When do the charges 1 and −1 bind the state (0,1,0)?

An electron in ℝ³ has H = −½Δ − 1/r_A + 1/r_B in atomic units, with A and B fixed R apart. In ξ = (r_A+r_B)/R and η = (r_B−r_A)/R, that state has axial angular momentum m = 0, no node in ξ and one node in η. We enclose the critical distance R* beyond which its energy E is negative.

Bounds are rounded outwards (lower ones down, upper ones up). Gaps and percentages come from the printed bounds, and the last table's shares are rounded down.

Far apart it is A's n = 2 parabolic state with n₁ = 0 and n₂ = 1, and E ≈ −1/8 + 1/R + 3/R², whose first two terms cancel at R = 8. By scaling, a level once bound stays so as R grows. At zero energy, 2r_Ar_B·H splits into X = −∂(ξ²−1)∂ and Y = −∂(1−η²)∂ − 2Rη. X is the hyperbolic plane's Laplacian, with the spectrum [¼, ∞). So there are infinitely many levels with one η node if Y's second eigenvalue β is under −¼, and none otherwise.
On series Σ (2l+1)uₗPₗ(η) of Legendre polynomials, Y has the form Σ [(2l+1)(l²+l−2R)uₗ² + 2R(l+1)(uₗ−uₗ₊₁)²]. Dropping squares lowers every eigenvalue, setting coefficients to zero raises it, and the negative pivots of Gaussian elimination count a form's negative eigenvalues. Forms are shown rounded, but their pivots come from the exact ones.

Take R = 7.4, and drop the squares that reach l ≥ 6. Y + 0.25 leaves a tail ≥ 27.4 and this matrix:
l | diagonal | to l+1 | pivot
0 | 0.25 | −14.8 | 0.250
1 | 6.75 | −29.6 | −869
2 | 31.25 | −44.4 | 32.3
3 | 85.75 | −59.2 | 24.6
4 | 182.3 | −74 | 40.0
5 | 244.0 | – | 107
With one negative pivot, β ≥ −0.25, so R* ≥ 7.4.

Take R = 7.7, and zero the coefficients with l ≥ 6. Y + 0.25 leaves this matrix:
l | diagonal | to l+1 | pivot
0 | 0.25 | −15.4 | 0.250
1 | 6.75 | −30.8 | −942
2 | 31.25 | −46.2 | 32.3
3 | 85.75 | −61.6 | 19.6
4 | 182.3 | −77 | −11.5
5 | 332.8 | – | 846
With 2 negative pivots, β < −0.25, so R* < 7.7.

With R tuned, longer cuts close in on R*:
Legendre terms | R* ≥ | R* < | gap/R* | time
3 | 5.37 | none | – | 1 ms
4 | 5.88 | 8.77 | 38% | 1 ms
5 | 7.11 | 7.65 | 7.2% | 1 ms
6 | 7.514 | 7.552 | 0.50% | 1 ms
7 | 7.5459 | 7.5471 | 0.016% | 1 ms
8 | 7.546936 | 7.546958 | 0.00029% | 2 ms
9 | 7.54695550 | 7.54695573 | 3.0×10⁻⁶% | 2 ms
The estimate 8 was 6.0% too large. Only the dipole moment matters, so for any pair ±q its critical value is between 19.18 and 19.19 debye, at 2.541746 debye to the atomic unit.

Past 7.55, separation at E < 0 encloses the energy:
R | E | share of −1/8, at least | large-R series
8.3 | [−0.000524, −0.000523] | 0.41% | 0.0390
9.8 | [−0.00924, −0.00923] | 7.3% | 0.00828
12 | [−0.0271, −0.0270] | 21% | −0.0208
15 | [−0.0468, −0.0467] | 37% | −0.0450
23 | [−0.0759, −0.0758] | 60% | −0.0759
38 | [−0.0966, −0.0965] | 77% | −0.0966